# Finding the square that refutes an approximate density matrix: 5 electrons in 4 orbitals of the radical C[CH]CS with its C1–C2 bond stretched to 2.30 Å

The radical C₃H₇S (SMILES C[CH]CS, with its heavy atoms numbered from the left), with its C1–C2 bond stretched from 1.48 to 2.30 Å. We keep 5 electrons in 4 localized ROHF/6-31G orbitals of the doublet, and freeze the other 36. Filled in the mean field: 1 = p(S), 2 = σ(C1–C2). Half filled: 3 = p(C2). Empty: 4 = σ*(C1–C2).

H = Σ h_pq E_pq + ½ Σ (pq|rs) (E_pq E_rs − δ_qr E_ps), where E_pq = a†_p↑ a_q↑ + a†_p↓ a_q↓. It is defined by these rounded integrals, in millihartree, with h_pq = h_qp and (pq|rs) = (qp|rs) = (rs|pq). Any others are zero.
h11 = −1350, h22 = −1587, h33 = −1486, h44 = −1291, h12 = 1, h13 = −23, h14 = 2, h23 = −6, h24 = 181, h34 = −11
(11|11) = 463, (11|22) = 159, (11|33) = 204, (11|44) = 157, (22|22) = 486, (22|33) = 376, (22|44) = 479, (33|33) = 516, (33|44) = 378, (44|44) = 513
(13|13) = 5, (23|23) = 28, (24|24) = 158, (34|34) = 22
(11|12) = 2, (11|13) = −20, (11|14) = 3, (11|23) = −7, (11|24) = −20, (11|34) = 7, (22|13) = 13, (22|14) = −3, (22|23) = 1, (22|24) = −23, (22|34) = −7, (33|12) = 2, (33|13) = 18, (33|14) = −1, (33|23) = 19, (33|24) = −128, (33|34) = 8, (44|13) = 13, (44|14) = −3, (44|23) = −4, (44|24) = −1, (44|34) = −5
(12|23) = 2, (12|24) = −2, (12|34) = −1, (13|23) = 2, (13|24) = −6, (14|23) = −1, (14|34) = 1, (23|24) = −11, (23|34) = −21, (24|34) = −12

Proved bounds are rounded outwards. Means, estimates and other approximate numbers below are rounded one at a time, so a list of them can miss its exact total in the last digit, and one that shows as zero may just be small.

Several common approximations to the lowest energy E of 5 electrons aren't the energy of any state, so they can fall below E. When one does, its one- and two-electron density matrices must give a negative mean to some operator that is really nonnegative. The aim is to find a simple one, a square |A|² = A†A, since the same squares are what a rigorous lower bound would need.

## A trial state

H is small enough to diagonalize numerically, so we use the ground state and its energy to choose a short trial state, allowing up to six configurations and 20 determinants in all. For an upper bound, mix these configurations, where |22↑0⟩ means a†_1↑ a†_1↓ a†_2↑ a†_2↓ a†_3↑ acting on the vacuum, and so on:
φ1 = |22↑0⟩
φ2 = |20↑2⟩
φ3 = |2↑↑↓⟩ − 2|2↑↓↑⟩ + |2↓↑↑⟩
φ4 = |2↑02⟩
φ5 = |202↑⟩
The determinant |22↑0⟩ has the energy −2·1350 − 2·1587 − 1486 + 463 + 486 + 4·159 + 2·204 + 2·376 − 5 − 28 = −4648. By the Slater–Condon rules, the lower triangle of ⟨φi|H + 4648|φj⟩ is
φ1: 0
φ2: 158, 621
φ3: 63, −63, 1092
φ4: 12, −16, −27, 501
φ5: 11, −6, −21, 21, 518
Take ψ = 50 φ1 − 12 φ2 − 3 φ3 − 2 φ4 − φ5. Then ⟨ψ|H + 4648|ψ⟩ = −116040 and ⟨ψ|ψ⟩ = 2703, so E ≤ −4648 − 116040/2703 ≤ −4690.9.

## Three approximations

For each excited configuration φk, let v be its matrix element with φ1, d its diagonal element in the matrix above, and s = ⟨φk|φk⟩. Second-order (Epstein–Nesbet) perturbation theory gives it the amplitude −v/d and lowers the energy by v²/d. Treating the excitations as independent solves each 2 × 2 problem with φ1 exactly, which lowers the energy by √((d/2s)² + v²/s) − d/2s. The coupled electron pair approximation CEPA(0) keeps the couplings between the excitations, and solves Σ_l K_kl t_l = −v_k, with K the excited configurations' block of the matrix above. Each excitation then lowers the energy by −v t. We confine all three methods to these configurations, which we picked from the single and double excitations of φ1 in the ground state.

| configuration | v | d | s | second order | independent | CEPA(0) t | −v t |
| --- | --- | --- | --- | --- | --- | --- | --- |
| φ2 | 158 | 621 | 1 | 40.20 | 37.89 | −0.2631 | 41.57 |
| φ3 | 63 | 1092 | 6 | 3.63 | 3.56 | −0.07424 | 4.68 |
| φ4 | 12 | 501 | 1 | 0.29 | 0.29 | −0.035 | 0.42 |
| φ5 | 11 | 518 | 1 | 0.23 | 0.23 | −0.0259 | 0.28 |

The energies are about −4692.4 from second-order perturbation theory, −4690.0 from independent excitations and −4695.0 from CEPA(0). Diagonalizing gives E ≈ −4691.3 (computed, not proved), so two of them are too low. Consider second-order perturbation theory.

## Its density matrices

For u = φ1 + t φk, and E₁ the energy of φ1, ⟨u|H − E₁|u⟩ is 2tv + t²d, which is −v²/d at t = −v/d. So the method's energy is Σ w ⟨u|H|u⟩ for these unnormalized vectors u and weights w, with the amplitudes rounded:
u1 = φ1 − 0.254 φ2, with w = 1
u2 = φ1 − 0.058 φ3, with w = 1
u3 = φ1 − 0.024 φ4, with w = 1
u4 = φ1 − 0.021 φ5, with w = 1
u5 = φ1, with w = −3.085717
The last weight makes Σ w ⟨u|u⟩ = 1. With these rounded amplitudes, taking the means of all one- and two-electron operators by the same rule gives the energy −4692.4 and the occupations (2.000, 1.849, 1.000, 0.151), after rounding. Only φ1 has a negative weight. So a square can be negative only if it is smaller on the other vectors, taken together, than on φ1, for their lengths.

## The search

Let P_pp = a_p↓ a_p↑ and P_pq = a_q↓ a_p↑ + a_p↓ a_q↑ remove singlet pairs, let R_pq = (√2 a_q↑ a_p↑, a_q↓ a_p↑ + a_q↑ a_p↓, √2 a_q↓ a_p↓) remove a triplet pair, and let S_pq = ½ a_p† σ a_q, with σ the Pauli matrices. Write P12 for P_pq with p = 1 and q = 2, and so on, and sum a vector's square over its components. Squares of the P and R make up the D condition, those of their adjoints the Q condition, and those of the E and S the G condition. In each of the six types P, R, P†, R†, E and S, start from an operator A that annihilates φ1, and an operator B that takes φ1, or another configuration, to the same place as A takes an excited configuration. The mean of |A + cB|² is least at c = −⟨A†B⟩/⟨B†B⟩, where it is ⟨A†A⟩ − ⟨A†B⟩²/⟨B†B⟩. To find such pairs, compute these means for every A that annihilates φ1 and every B of its type that doesn't, apart from the E_pp and S_pp.

Of the 20 pairs with |⟨A†B⟩| > 0.02 and ⟨B†B⟩ > 0.1, the table has the eight with the largest ⟨A†B⟩²/⟨B†B⟩, taking at most two of each type.

| A | B | ⟨A†A⟩ | ⟨A†B⟩ | ⟨B†B⟩ | least mean |
| --- | --- | --- | --- | --- | --- |
| P34 | P23 | 0.09523 | 0.17400 | 0.94456 | 0.0632 |
| P44 | P22 | 0.0651 | −0.2540 | 0.9143 | −0.0055 |
| R34 | R23 | 0.2050 | 0.1740 | 2.7529 | 0.1940 |
| P22† | P44† | 0.0650 | −0.2540 | 0.9143 | −0.0056 |
| P23† | P34† | 0.0954 | 0.1740 | 0.9446 | 0.0633 |
| E23 | E43 | 0.09567 | 0.17400 | 0.94500 | 0.0636 |
| E24 | E42 | 0.1300 | −0.5080 | 1.8286 | −0.0111 |
| S24 | S42 | 0.10763 | 0.38100 | 1.38152 | 0.0026 |

An operator can take part in several excitations, and then it needs a partner for each. So in each type, take up to ten operators from the leading pairs, and try every set of two to four of them that has an A and a B and is connected by means above 0.02 in size. The best set is the one whose matrix of means ⟨X†Y⟩ has the lowest eigenvalue, after a penalty for each extra operator. Of the 50 sets tried, the best in each type has only two operators.

## A negative square

Among the best sets of each type, the most negative eigenvalue is about −0.0103, and comes from moving an electron. Rounding its eigenvector gives the square
|E24 + 0.28 E42|²
Its matrix elements ⟨u|·|u⟩ in u1, u2, u3, u4 and u5 are about 0.00135, 0.15680, 0.15738, 0.15724 and 0.15680. With their weights these add up to about −0.01107, and exact arithmetic confirms that the sum is negative. In ψ, which is a real state, the same square has the mean 0.00481.

## Result

So it is proved that no state, pure or mixed, has these density matrices: they break the G condition. The lowest eigenvalues of the whole D, Q and G matrices, in these operators, are about −0.0057, −0.0057 and −0.0114. Imposing all three conditions and minimizing gives a lower bound of about −4693.8 (computed, not proved), which is 1.4 below the approximate energy. So these squares rule out the method's density matrices, but this bound doesn't rule out its energy.

# The same method for 8 electrons in 6 orbitals of diaziridine

Diaziridine (CH₄N₂, SMILES C1NN1, with its heavy atoms numbered from the left). Bond lengths in Å: C–N3 1.43; N3–H7 1.02. We keep 8 electrons in 6 localized RHF/cc-pVDZ orbitals, and freeze the other 16. Filled in the mean field: 1 = σ(C–N3), 2 = sp(N3), 3 = sp(N2), 4 = σ(N3–H7). Empty: 5 = σ*(N3–H7), 6 = σ*(C–N3). Only the repulsion integrals that round to at least 30 millihartree in size are kept, and the mean field of the others is included in h.

H = Σ h_pq E_pq + ½ Σ (pq|rs) (E_pq E_rs − δ_qr E_ps), where E_pq = a†_p↑ a_q↑ + a†_p↓ a_q↓. It is defined by these rounded integrals, in millihartree, with h_pq = h_qp and (pq|rs) = (qp|rs) = (rs|pq). Any others are zero.
h11 = −4046, h22 = −3865, h33 = −3045, h44 = −4137, h55 = −2991, h66 = −3040, h12 = −147, h13 = 28, h14 = −173, h16 = 594, h23 = 49, h24 = −178, h25 = −80, h26 = 25, h34 = −38, h45 = −563, h46 = 67, h56 = −35
(11|11) = 719, (11|22) = 513, (11|33) = 303, (11|44) = 480, (11|55) = 446, (11|66) = 647, (22|22) = 763, (22|33) = 275, (22|44) = 516, (22|55) = 496, (22|66) = 498, (33|33) = 763, (33|44) = 284, (33|55) = 267, (33|66) = 303, (44|44) = 782, (44|55) = 681, (44|66) = 457, (55|55) = 660, (55|66) = 428, (66|66) = 641
(12|12) = 35, (16|16) = 164, (24|24) = 30, (25|25) = 34, (26|26) = 36, (45|45) = 167
(11|14) = 31, (11|16) = −48, (11|26) = −42, (11|45) = 113, (11|46) = −33, (22|12) = 30, (22|16) = −146, (22|24) = 31, (22|45) = 140, (22|56) = 41, (44|16) = −127, (44|25) = 40, (44|26) = 30, (44|45) = 58, (55|16) = −119, (55|25) = 32, (66|26) = −32, (66|45) = 113
(16|45) = −57

Several common approximations to the lowest energy E of 8 electrons aren't the energy of any state, so they can fall below E.

## A trial state

H is small enough to diagonalize numerically, so we use the ground state and its energy to choose a short trial state, allowing up to six configurations and 20 determinants in all. For an upper bound, mix these configurations, where |↑22↑↓↓⟩ means a†_1↑ a†_2↑ a†_2↓ a†_3↑ a†_3↓ a†_4↑ a†_5↓ a†_6↓ acting on the vacuum, and so on:
φ1 = |222200⟩
φ2 = |022202⟩
φ3 = |222020⟩
φ4 = |↑22↑↓↓⟩ − |↑22↓↑↓⟩ − |↓22↑↓↑⟩ + |↓22↓↑↑⟩
φ5 = |202202⟩
φ6 = |202220⟩
The determinant |222200⟩ has the energy −2·4046 − 2·3865 − 2·3045 − 2·4137 + 719 + 763 + 763 + 782 + 4·513 + 4·303 + 4·480 + 4·275 + 4·516 + 4·284 − 2·35 − 2·30 = −17805. By the Slater–Condon rules, the lower triangle of ⟨φi|H + 17805|φj⟩ is
φ1: 0
φ2: 164, 1780
φ3: 167, 0, 1878
φ4: −228, −228, −228, 8368
φ5: 36, 35, 0, 0, 1742
φ6: 34, 0, 30, 0, 0, 1801
Take ψ = 100 φ1 − 9 φ2 − 8 φ3 + 2 φ4 − 2 φ5 − 2 φ6. Then ⟨ψ|H + 17805|ψ⟩ = −351860 and ⟨ψ|ψ⟩ = 10169, so E ≤ −17805 − 351860/10169 ≤ −17839.6.

## Three approximations

| configuration | v | d | s | second order | independent | CEPA(0) t | −v t |
| --- | --- | --- | --- | --- | --- | --- | --- |
| φ2 | 164 | 1780 | 1 | 15.11 | 14.98 | −0.0889 | 14.58 |
| φ3 | 167 | 1878 | 1 | 14.85 | 14.73 | −0.0859 | 14.35 |
| φ4 | −228 | 8368 | 4 | 6.21 | 6.19 | 0.0225 | 5.13 |
| φ5 | 36 | 1742 | 1 | 0.74 | 0.74 | −0.019 | 0.68 |
| φ6 | 34 | 1801 | 1 | 0.64 | 0.64 | −0.0174 | 0.59 |

The energies are about −17842.6 from second-order perturbation theory, −17842.3 from independent excitations and −17840.3 from CEPA(0). Diagonalizing gives E ≈ −17841.1 (computed, not proved), so two of them are too low. Consider independent excitations.

## Its density matrices

For u = φ1 + t φk, and E₁ the energy of φ1, ⟨u|H − E₁|u⟩ is 2tv + t²d. Dividing by ⟨u|u⟩ and minimizing solves the 2 × 2 problem. So the method's energy is Σ w ⟨u|H|u⟩ for these unnormalized vectors u and weights w, with the amplitudes rounded:
u1 = φ1 − 0.091 φ2, with w = 1/1.008281
u2 = φ1 − 0.088 φ3, with w = 1/1.007744
u3 = φ1 + 0.027 φ4, with w = 1/1.002916
u4 = φ1 − 0.021 φ5, with w = 1/1.000441
u5 = φ1 − 0.019 φ6, with w = 1/1.000361
u6 = φ1, with w = −4
With these rounded amplitudes, taking the means of all one- and two-electron operators by the same rule gives the energy −17842.3 and the occupations (1.981, 1.998, 2.000, 1.982, 0.019, 0.020), after rounding. Only φ1 has a negative weight. So a square can be negative only if it is smaller on the other vectors, taken together, than on φ1, for their lengths.

## The search

Of the 24 pairs with |⟨A†B⟩| > 0.02 and ⟨B†B⟩ > 0.1, the table has the eight with the largest ⟨A†B⟩²/⟨B†B⟩, taking at most two of each type.

| A | B | ⟨A†A⟩ | ⟨A†B⟩ | ⟨B†B⟩ | least mean |
| --- | --- | --- | --- | --- | --- |
| P55 | P44 | 0.0080 | −0.0873 | 0.9894 | 0.0003 |
| P66 | P11 | 0.00865 | −0.09025 | 0.98888 | 0.0004 |
| P11† | P66† | 0.0082 | −0.0903 | 0.9884 | 0.0000 |
| P44† | P55† | 0.0077 | −0.0873 | 0.9890 | 0.0000 |
| E16 | E61 | 0.0222 | −0.1805 | 1.9827 | 0.0058 |
| E45 | E54 | 0.0212 | −0.1746 | 1.9839 | 0.0058 |
| S16 | S61 | 0.01232 | 0.13538 | 1.48266 | 0.0000 |
| S45 | S54 | 0.01153 | 0.13099 | 1.48357 | 0.0000 |

Of the 29 sets tried, here is the best in each type, unless it has only two operators, with the lower triangle of its matrix of means.

For adding a singlet pair:
P11†: 0.0082
P22†: 0.0000, 0.0008
P66†: −0.0903, −0.0210, 0.9884
Before rounding, its lowest eigenvalue is about −0.0018.

For moving an electron:
E16: 0.0222
E45: 0.0000, 0.0212
E54: 0.1077, −0.1746, 1.9839
E61: −0.1805, 0.1077, 0.0000, 1.9827
Before rounding, its lowest eigenvalue is about −0.0189.

## A negative square

Among the best sets of each type, the most negative eigenvalue is about −0.0189, and comes from moving an electron. Rounding its eigenvector gives the square
|−E16 + E45 + 0.14 E54 − 0.14 E61|²
Its matrix elements ⟨u|·|u⟩ in u1, u2, u3, u4, u5 and u6 are about 0.04433, 0.04491, 0.02981, 0.07842, 0.07841 and 0.07840. With their weights these add up to about −0.03858, and exact arithmetic confirms that the sum is negative. In ψ, which is a real state, the same square has the mean 0.00222.

## Result

So it is proved that no state, pure or mixed, has these density matrices: they break the G condition. The lowest eigenvalues of the whole D, Q and G matrices, in these operators, are about −0.0004, −0.0025 and −0.0189. Imposing all three conditions and minimizing gives a lower bound of about −17841.7 (computed, not proved), which rules out the approximate energy too, by 0.6.

# The same method for 8 electrons in 6 orbitals of diaziridine with its N3–H7 bond stretched to 1.55 Å

Diaziridine (CH₄N₂, SMILES C1NN1, with its heavy atoms numbered from the left), with its N3–H7 bond stretched from 1.02 to 1.55 Å. Bond lengths in Å: C–N3 1.43. We keep 8 electrons in 6 localized RHF/cc-pVDZ orbitals, and freeze the other 16. Filled in the mean field: 1 = σ(C–N3), 2 = sp(N3), 3 = sp(N2), 4 = σ(N3–H7). Empty: 5 = σ*(N3–H7), 6 = σ*(C–N3). Only the repulsion integrals that round to at least 30 millihartree in size are kept, and the mean field of the others is included in h.

H = Σ h_pq E_pq + ½ Σ (pq|rs) (E_pq E_rs − δ_qr E_ps), where E_pq = a†_p↑ a_q↑ + a†_p↓ a_q↓. It is defined by these rounded integrals, in millihartree, with h_pq = h_qp and (pq|rs) = (qp|rs) = (rs|pq). Any others are zero.
h11 = −3967, h22 = −3846, h33 = −3009, h44 = −3354, h55 = −2981, h66 = −2922, h12 = −202, h13 = 23, h14 = −70, h16 = 540, h23 = 33, h24 = −172, h25 = −78, h26 = 70, h34 = −54, h35 = 53, h45 = −704, h56 = −27
(11|11) = 731, (11|22) = 507, (11|33) = 305, (11|44) = 425, (11|55) = 423, (11|66) = 650, (22|22) = 782, (22|33) = 271, (22|44) = 461, (22|55) = 478, (22|66) = 492, (33|33) = 757, (33|44) = 266, (33|55) = 263, (33|66) = 303, (44|44) = 564, (44|55) = 547, (44|66) = 396, (55|55) = 570, (55|66) = 399, (66|66) = 640
(12|12) = 32, (16|16) = 165, (24|24) = 36, (25|25) = 46, (26|26) = 40, (45|45) = 178
(11|12) = 36, (11|16) = −54, (11|26) = −50, (11|45) = 142, (22|16) = −149, (22|26) = 30, (22|45) = 171, (22|56) = 39, (33|35) = −53, (33|45) = 41, (44|16) = −94, (44|24) = 41, (44|25) = 39, (44|45) = 34, (55|16) = −104, (55|25) = 31, (66|26) = −37, (66|45) = 133
(16|45) = −60, (24|25) = 39

Several common approximations to the lowest energy E of 8 electrons aren't the energy of any state, so they can fall below E.

## A trial state

H is small enough to diagonalize numerically, so we use the ground state and its energy to choose a short trial state, allowing up to six configurations and 20 determinants in all. For an upper bound, mix these configurations, where |2↑2↓20⟩ means a†_1↑ a†_1↓ a†_2↑ a†_3↑ a†_3↓ a†_4↓ a†_5↑ a†_5↓ acting on the vacuum, and so on:
φ1 = |222200⟩
φ2 = |222020⟩
φ3 = |022202⟩
φ4 = |↑22↑↓↓⟩ − |↑22↓↑↓⟩ − |↓22↑↓↑⟩ + |↓22↓↑↑⟩
φ5 = |2↑2↓20⟩ − |2↓2↑20⟩
φ6 = |202220⟩
The determinant |222200⟩ has the energy −2·3967 − 2·3846 − 2·3009 − 2·3354 + 731 + 782 + 757 + 564 + 4·507 + 4·305 + 4·425 + 4·271 + 4·461 + 4·266 − 2·32 − 2·36 = −16714. By the Slater–Condon rules, the lower triangle of ⟨φi|H + 16714|φj⟩ is
φ1: 0
φ2: 178, 780
φ3: 165, 0, 1799
φ4: −240, −240, −240, 6328
φ5: 0, −344, 0, 0, 1702
φ6: 46, 36, 0, 0, −262, 1274
Take ψ = 200 φ1 − 44 φ2 − 17 φ3 + 5 φ4 − 9 φ5 − 8 φ6. Then ⟨ψ|H + 16714|ψ⟩ = −2612843 and ⟨ψ|ψ⟩ = 42551, so E ≤ −16714 − 2612843/42551 ≤ −16775.4.

## Three approximations

| configuration | v | d | s | second order | independent | CEPA(0) t | −v t |
| --- | --- | --- | --- | --- | --- | --- | --- |
| φ2 | 178 | 780 | 1 | 40.62 | 38.70 | −0.2429 | 43.24 |
| φ3 | 165 | 1799 | 1 | 15.13 | 15.01 | −0.088334 | 14.58 |
| φ4 | −240 | 6328 | 4 | 9.10 | 9.05 | 0.02536 | 6.09 |
| φ5 | 0 | 1702 | 2 | 0.00 | 0.00 | −0.055 | 0.00 |
| φ6 | 46 | 1274 | 1 | 1.66 | 1.66 | −0.0406 | 1.87 |

The energies are about −16780.5 from second-order perturbation theory, −16778.4 from independent excitations and −16779.8 from CEPA(0). Diagonalizing gives E ≈ −16779.9 (computed, not proved), so one of them is too low. Consider second-order perturbation theory.

## Its density matrices

For u = φ1 + t φk, and E₁ the energy of φ1, ⟨u|H − E₁|u⟩ is 2tv + t²d, which is −v²/d at t = −v/d. So the method's energy is Σ w ⟨u|H|u⟩ for these unnormalized vectors u and weights w, with the amplitudes rounded:
u1 = φ1 − 0.228 φ2, with w = 1
u2 = φ1 − 0.092 φ3, with w = 1
u3 = φ1 + 0.038 φ4, with w = 1
u4 = φ1 − 0.036 φ6, with w = 1
u5 = φ1, with w = −3.06752
With these rounded amplitudes, taking the means of all one- and two-electron operators by the same rule gives the energy −16780.5 and the occupations (1.977, 1.997, 2.000, 1.890, 0.112, 0.023), after rounding. Only φ1 has a negative weight. So a square can be negative only if it is smaller on the other vectors, taken together, than on φ1, for their lengths.

## The search

Of the 22 pairs with |⟨A†B⟩| > 0.02 and ⟨B†B⟩ > 0.1, the table has the eight with the largest ⟨A†B⟩²/⟨B†B⟩, taking at most two of each type.

| A | B | ⟨A†A⟩ | ⟨A†B⟩ | ⟨B†B⟩ | least mean |
| --- | --- | --- | --- | --- | --- |
| P55 | P44 | 0.0533 | −0.2280 | 0.9422 | −0.0019 |
| R56 | R14 | 0.0087 | −0.2280 | 5.6113 | −0.0006 |
| P44† | P55† | 0.05198 | −0.22800 | 0.94094 | −0.0033 |
| R14† | R56† | 0.0087 | −0.2280 | 5.6035 | −0.0006 |
| E16 | E61 | 0.0285 | −0.1840 | 1.9831 | 0.0114 |
| E45 | E54 | 0.1155 | −0.4560 | 1.8934 | 0.0057 |
| S16 | S61 | 0.0127 | 0.1380 | 1.4786 | −0.0002 |
| S45 | S54 | 0.0780 | 0.3420 | 1.4114 | −0.0049 |

Of the 29 sets tried, here is the best in each type, unless it has only two operators, with the lower triangle of its matrix of means.

For removing a singlet pair:
P55: 0.0533
P22: −0.0360, 0.9987
P44: −0.2280, 0.0000, 0.9422
Before rounding, its lowest eigenvalue is about −0.0030.

For adding a singlet pair:
P22†: 0.0013
P44†: 0.0000, 0.0520
P55†: −0.0360, −0.2280, 0.9409
Before rounding, its lowest eigenvalue is about −0.0101.

For moving an electron:
E16: 0.0285
E45: 0.0000, 0.1155
E54: 0.1520, −0.4560, 1.8934
E61: −0.1840, 0.1520, 0.0000, 1.9831
Before rounding, its lowest eigenvalue is about −0.0508.

## A negative square

Among the best sets of each type, the most negative eigenvalue is about −0.0508, and comes from moving an electron. Rounding its eigenvector gives the square
|−0.97 E16 + E45 + 0.31 E54 − 0.16 E61|²
Its matrix elements ⟨u|·|u⟩ in u1, u2, u3, u4 and u5 are about 0.06731, 0.20384, 0.12717, 0.24347 and 0.24340. With their weights these add up to about −0.10484, and exact arithmetic confirms that the sum is negative. In ψ, which is a real state, the same square has the mean 0.01580.

## Result

So it is proved that no state, pure or mixed, has these density matrices: they break the G condition. The lowest eigenvalues of the whole D, Q and G matrices, in these operators, are about −0.0030, −0.0101 and −0.0508. Imposing all three conditions and minimizing gives a lower bound of about −16781.2 (computed, not proved), which is 0.7 below the approximate energy. So these squares rule out the method's density matrices, but this bound doesn't rule out its energy.

# The same method for 8 electrons in 6 orbitals of diaziridine with its N3–H7 bond stretched to 2.20 Å

Diaziridine (CH₄N₂, SMILES C1NN1, with its heavy atoms numbered from the left), with its N3–H7 bond stretched from 1.02 to 2.20 Å. Bond lengths in Å: C–N3 1.43. We keep 8 electrons in 6 localized RHF/cc-pVDZ orbitals, and freeze the other 16. Filled in the mean field: 1 = σ(C–N3), 2 = sp(N3), 3 = sp(N2), 4 = σ(N3–H7). Empty: 5 = σ*(N3–H7), 6 = σ*(C–N3). Only the repulsion integrals that round to at least 20 millihartree in size are kept, and the mean field of the others is included in h.

H = Σ h_pq E_pq + ½ Σ (pq|rs) (E_pq E_rs − δ_qr E_ps), where E_pq = a†_p↑ a_q↑ + a†_p↓ a_q↓. It is defined by these rounded integrals, in millihartree, with h_pq = h_qp and (pq|rs) = (qp|rs) = (rs|pq). Any others are zero.
h11 = −3884, h22 = −3808, h33 = −2987, h44 = −2775, h55 = −2859, h66 = −2826, h12 = −218, h13 = 19, h14 = −8, h16 = 475, h23 = 18, h24 = −84, h25 = −51, h26 = 40, h34 = −189, h45 = −783, h56 = −3
(11|11) = 736, (11|22) = 509, (11|33) = 307, (11|44) = 364, (11|55) = 413, (11|66) = 649, (22|22) = 781, (22|33) = 274, (22|44) = 405, (22|55) = 475, (22|66) = 486, (33|33) = 739, (33|44) = 242, (33|55) = 272, (33|66) = 305, (44|44) = 431, (44|55) = 446, (44|66) = 337, (55|55) = 491, (55|66) = 385, (66|66) = 637
(12|12) = 32, (15|15) = 20, (16|16) = 165, (24|24) = 41, (25|25) = 59, (26|26) = 42, (35|35) = 23, (45|45) = 184
(11|12) = 39, (11|16) = −58, (11|26) = −54, (11|34) = 32, (11|45) = 163, (22|16) = −152, (22|26) = 44, (22|34) = 32, (22|35) = 28, (22|45) = 196, (22|56) = 28, (33|35) = −89, (33|45) = 57, (44|16) = −71, (44|24) = 23, (44|25) = 26, (44|35) = 32, (55|16) = −97, (55|25) = 21, (55|35) = 33, (55|45) = 40, (66|26) = −40, (66|34) = 29, (66|45) = 148
(12|16) = −24, (12|26) = −29, (16|45) = −61, (24|25) = 48, (34|45) = 32

Several common approximations to the lowest energy E of 8 electrons aren't the energy of any state, so they can fall below E.

## A trial state

H is small enough to diagonalize numerically, so we use the ground state and its energy to choose a short trial state, allowing up to six configurations and 20 determinants in all. For an upper bound, mix these configurations, where |2↑2↓20⟩ means a†_1↑ a†_1↓ a†_2↑ a†_3↑ a†_3↓ a†_4↓ a†_5↑ a†_5↓ acting on the vacuum, and so on:
φ1 = |222200⟩
φ2 = |222020⟩
φ3 = |022202⟩
φ4 = |2↑2↓20⟩ − |2↓2↑20⟩
φ5 = |↑22↑↓↓⟩ − |↑22↓↑↓⟩ − |↓22↑↓↑⟩ + |↓22↓↑↑⟩
φ6 = |202220⟩
The determinant |222200⟩ has the energy −2·3884 − 2·3808 − 2·2987 − 2·2775 + 736 + 781 + 739 + 431 + 4·509 + 4·307 + 4·364 + 4·274 + 4·405 + 4·242 − 2·32 − 2·41 = −15963. By the Slater–Condon rules, the lower triangle of ⟨φi|H + 15963|φj⟩ is
φ1: 0
φ2: 184, 366
φ3: 165, 0, 1789
φ4: 0, −168, 0, 1118
φ5: −244, −244, −244, 0, 5532
φ6: 59, 41, 0, −122, 0, 1072
Take ψ = 50 φ1 − 20 φ2 − 4 φ3 − 3 φ4 + φ5 − 2 φ6. Then ⟨ψ|H + 15963|ψ⟩ = −281926 and ⟨ψ|ψ⟩ = 2942, so E ≤ −15963 − 281926/2942 ≤ −16058.8.

## Three approximations

| configuration | v | d | s | second order | independent | CEPA(0) t | −v t |
| --- | --- | --- | --- | --- | --- | --- | --- |
| φ2 | 184 | 366 | 1 | 92.50 | 76.51 | −0.52485 | 96.57 |
| φ3 | 165 | 1789 | 1 | 15.22 | 15.09 | −0.08991 | 14.84 |
| φ4 | 0 | 1118 | 2 | 0.00 | 0.00 | −0.084 | 0.00 |
| φ5 | −244 | 5532 | 4 | 10.76 | 10.68 | 0.017 | 4.15 |
| φ6 | 59 | 1072 | 1 | 3.25 | 3.24 | −0.0445 | 2.63 |

The energies are about −16084.7 from second-order perturbation theory, −16068.5 from independent excitations and −16081.2 from CEPA(0). Diagonalizing gives E ≈ −16070.7 (computed, not proved), so two of them are too low. Consider CEPA(0).

## Its density matrices

The linear equations make ⟨u|H − E₁|u⟩ stationary, for u = φ1 + Σ t φ and E₁ the energy of φ1, and its value is then Σ v t. So the method's energy is Σ w ⟨u|H|u⟩ for these unnormalized vectors u and weights w, with the amplitudes rounded:
u1 = φ1 − 0.525 φ2 − 0.09 φ3 − 0.084 φ4 + 0.017 φ5 − 0.044 φ6, with w = 1
u2 = φ1, with w = −0.300929
With these rounded amplitudes, taking the means of all one- and two-electron operators by the same rule gives the energy −16081.2 and the occupations (1.983, 1.982, 2.000, 1.433, 0.585, 0.017), after rounding. Only φ1 has a negative weight. So a square can be negative only if it is smaller on u1 than on φ1, for their lengths.

## The search

Of the 28 pairs with |⟨A†B⟩| > 0.02 and ⟨B†B⟩ > 0.1, the table has the eight with the largest ⟨A†B⟩²/⟨B†B⟩, taking at most two of each type.

| A | B | ⟨A†A⟩ | ⟨A†B⟩ | ⟨B†B⟩ | least mean |
| --- | --- | --- | --- | --- | --- |
| P55 | P24 | 0.29167 | 0.16800 | 1.44372 | 0.2721 |
| P55 | P44 | 0.2917 | −0.5250 | 0.7091 | −0.0970 |
| P24† | P55† | 0.0282 | 0.1680 | 0.7072 | −0.0117 |
| P44† | P55† | 0.2756 | −0.5250 | 0.7072 | −0.1141 |
| E45 | E52 | 0.56767 | 0.16800 | 1.41550 | 0.5477 |
| E45 | E54 | 0.56767 | −1.05000 | 1.41665 | −0.2106 |
| S25 | S54 | 0.0135 | −0.1260 | 1.0608 | −0.0015 |
| S45 | S54 | 0.4240 | 0.7875 | 1.0608 | −0.1606 |

Of the 67 sets tried, the best in each type has only two operators.

## A negative square

Among the best sets of each type, the most negative eigenvalue is about −0.1404, and comes from moving an electron. Rounding its eigenvector gives the square
|E45 + 0.67 E54|²
Its matrix elements ⟨u|·|u⟩ in u1 and u2 are about 0.06678 and 0.89780. With their weights these add up to about −0.20339, and exact arithmetic confirms that the sum is negative. In ψ, which is a real state, the same square has the mean 0.13884.

## Result

So it is proved that no state, pure or mixed, has these density matrices: they break the G condition. The lowest eigenvalues of the whole D, Q and G matrices, in these operators, are about −0.0791, −0.0818 and −0.1565. Imposing all three conditions and minimizing gives a lower bound of about −16072.7 (computed, not proved), which rules out the approximate energy too, by 8.5.